Weighted clusters for the spin-1 Heisenberg model on the kagome lattice with bonds across the hexagons, J = (−0.5, 1)

Spins 1 sit on the infinite kagome lattice with bonds across the hexagons. Its 2D cell has three sites (A1 to A3), and A2(0,1) is A2 shifted by (0,1) cells. Each cell's nine bonds form two symmetry classes:
class 1, J₁ = −0.5: A1–A2, A1–A2(0,1), A1–A3, A1–A3(−1,1), A2–A3, A2–A3(−1,0) (making a connected net)
class 2, J₂ = 1: A1–A1(1,0), A2–A2(1,−1), A3–A3(0,1) (diameters of the hexagons, making chains)
H = Σ J Sᵢ·Sⱼ counts each bond once, with ħ = 1. Bound the ground-state energy per site, e.

Bounds are rounded outwards (lower ones down, upper ones up). Unless stated otherwise, gaps and percentages come from the printed numbers.

Let c₁, c₂ be the means of ⟨S·S⟩ over each class. Then e = −c₁ + c₂. Adding angular momenta shows −c₁ ≥ −1 on a bond and 2c₂ ≥ −3 on a two-arm star (A1, A1(1,0), A1(−1,0)). Multiplying by 1 and 0.5 and summing gives e ≥ −2.5000.

Any state bounds e from above. These repeat a unit along the given cell vectors, perhaps with commuting or disjoint gates on top, so that interval arithmetic can evaluate them on the infinite lattice.
optimized unit | repeated by | e ≤
twelve unentangled spins | (2,0) (0,2) | −1.5 + 10⁻⁶
twelve spins with 36 commuting gates exp(−iθSᶻSᶻ), one a bond, in local axes | (2,0) (0,2) | −1.6914
one 10-site, one 8-site and one 6-site cluster | (2,0) (2,−4) | −1.6394
one 10-site and one 2-site cluster joined by six 2-site gates | (2,0) (0,2) | −1.7133

For Anderson's cluster bound, spread one cell's total couplings, −3 for c₁ and 3 for c₂, over the matching terms in a cluster, to make an operator W. Averaged over its symmetry copies, ⟨W⟩ = 3e in the ground state, so e ≥ λ/3 for its lowest eigenvalue λ. The weights can be tuned, and other terms added with weights that cancel over equivalent places, since neither changes that average. These are six of 36 clusters tried with tuned weights, each the best trade-off of bound and simplicity in its size range, except V, picked as a weaker contrast:
I, a square: A1, A2, A3(−1,0), A1(−1,0)
II, a class-2 bond with three of its ten neighbours: A1, A1(1,0), A2(0,1), A2(1,0), A3
III, a class-1 triangle with four of its twelve neighbours: A1, A2, A3, A2(1,0), A2(0,1), A1(1,0), A3(0,1)
IV, a square with four of its eleven neighbours: A1, A2, A3(−1,0), A1(−1,0), A2(−1,1), A3(−1,1), A2(1,−1), A3(−1,−1)
V, a class-2 bond with six of its ten neighbours: A1, A1(1,0), A1(−1,0), A1(2,0), A2, A3(1,0), A2(1,1), A3(−1,1)
VI, a square with six of its eleven neighbours: A1, A2, A3(−1,0), A1(−1,0), A2(−1,1), A3(−1,1), A3, A2(−1,0), A2(1,−1), A3(−1,−1)

The table has certified lower bounds on e, with the number of free weights in brackets. The gap is from a row's best bound to the best trial state's energy, relative to that energy's magnitude, 1.7133.
cluster | sites | bonds by class | equal weights | tuned weights | added pair terms | added four-site terms | gap | seconds
I | 4 | 3+1 | −2.4295 | −2.3455 (1) | −2.3449 (2) | none free | 37% | <0.1
II | 5 | 4+2 | −2.3147 | −2.3025 (1) | −2.3021 (6) | −2.3021 (7) | 34% | 0.1
III | 7 | 8+3 | −2.3171 | −2.2767 (5) | −2.2738 (14) | −2.2689 (33) | 32% | 1
IV | 8 | 6+5 | −1.9774 | −1.9251 (5) | −1.8955 (18) | −1.8856 (65) | 10% | 3
V | 8 | 4+3 | −2.3526 | −2.3287 (1) | −1.9289 (4) | none free | 13% | 0.7
VI | 10 | 10+5 | −2.1119 | −1.9251 (7) | −1.8879 (32) | not run | 10% | 41
On IV, tuned weights close 20% of the gap from −1.9774, added pair terms 11% and added four-site terms 3.7%.

Number the sites of IV from 1 to 8. Each row's terms share its weight evenly.
for | terms | equal weight | mean in a ground state of that W | tuned weight
c₁ | 1–2, 3–4 | −1 | 0.392 | −0.96
c₁ | 1–6, 4–5 | −1 | 0.443 | −0.87
c₁ | 2–3 | −0.5 | 0.476 | −0.7
c₁ | 5–6 | −0.5 | 0.613 | −0.47
c₂ | 1–4 | 0.6 | −1.805 | 0.05
c₂ | 2–5, 3–6 | 1.2 | −1.408 | 1.57
c₂ | 2–7, 3–8 | 1.2 | −1.483 | 1.38
Equal weights let c₂ be −1.805 on 1–4 but −1.408 on the equivalent 2–5. Tuning gives these two terms the weights 0.050 and 0.79, and both means become −1.447 in a mixture of the tuned W's lowest states. For total Sᶻ = 0, 1, 2, 3, 4, W's lowest levels are −5.7756, −5.7756, −5.7751, −5.6692, −5.4914, and no other sector goes below the least of them. With these rounded weights, interval Cholesky factorization proves W ≥ −5.7757, so e ≥ −1.9253. The table's −1.9251 comes from a separate certificate, with the weights tuned to seven decimals.

That optimum still tells apart operators that the lattice makes equivalent. Added terms equalize the sets (a), (b) and (c) in turn, each the best of up to four tried, using four of the 13 further free weights.
set | added terms | mean just before its turn | weight
(a) | S·S on 1–3, 2–4 | −0.432 | 0.39
(a) | S·S on 1–5, 4–6 | −0.611 | −0.46
(a) | S·S on 2–6, 3–5 | −0.508 | 0.07
(b) | S·S on 1–7, 4–8 | −0.707 | −0.36
(b) | S·S on 2–8, 3–7 | −0.483 | 0.36
(c) | S·S on 1–8, 4–7 | 0.412 | −0.33
(c) | S·S on 5–8, 6–7 | 0.541 | 0.33
The seven earlier weights are now −1.98, −0.02, −1.08, 0.08, −0.02, 1.53, 1.49. With this rounding, W ≥ −5.6957, so e ≥ −1.8986, a gain of 0.0267. With unrounded weights, the three steps bring 58%, 14% and 28% of the gain. The table's −1.8955 comes from a separate certificate, with all 18 free weights tuned to seven decimals.

The best lower bound is the table's entry for IV with added four-site terms, whose certificate isn't printed. So −1.8856 ≤ e ≤ −1.7133, which is 0.2133 to 0.3856 below the unentangled state's −1.5. Diagonalizing 9 sites with periods (1,1) (1,−2) gives an uncertified −1.1289, which the upper bound rules out for the infinite lattice.
uncertified mean | optimum of cluster IV | best trial state | difference × coefficient in e
c₁ | 0.4752 | 0.4228 | 0.0524
c₂ | −1.4103 | −1.2906 | 0.1197
The last column adds up to 0.1721, which differs from cluster IV's gap of 0.1723 owing to rounding.

Retuning cluster IV, without added terms, at other values of J₁ gives these bounds, beside its uncertified means:
J₁ | e ≥ | c₁ | c₂
−1.1 | −2.5189 | 0.51 | −1.40
−0.9 | −2.3175 | 0.50 | −1.42
−0.7 | −2.1192 | 0.49 | −1.43
−0.3 | −1.7382 | 0.45 | −1.47
−0.1 | −1.5659 | 0.40 | −1.49
0.3 | −2.0146 | −1.15 | −1.32
Used as a trial state at another J₁, the original ground state has energy e + (2c₁)(J₁ + 0.5), which can't be below that row's bound. Since e ≤ −1.7133, J₁ = −0.1 gives c₁ ≥ (−1.5659 + 1.7133)/0.8 ≥ 0.184 and J₁ = −1.1 gives c₁ ≤ (−2.5189 + 1.7133)/(−1.2) ≤ 0.672.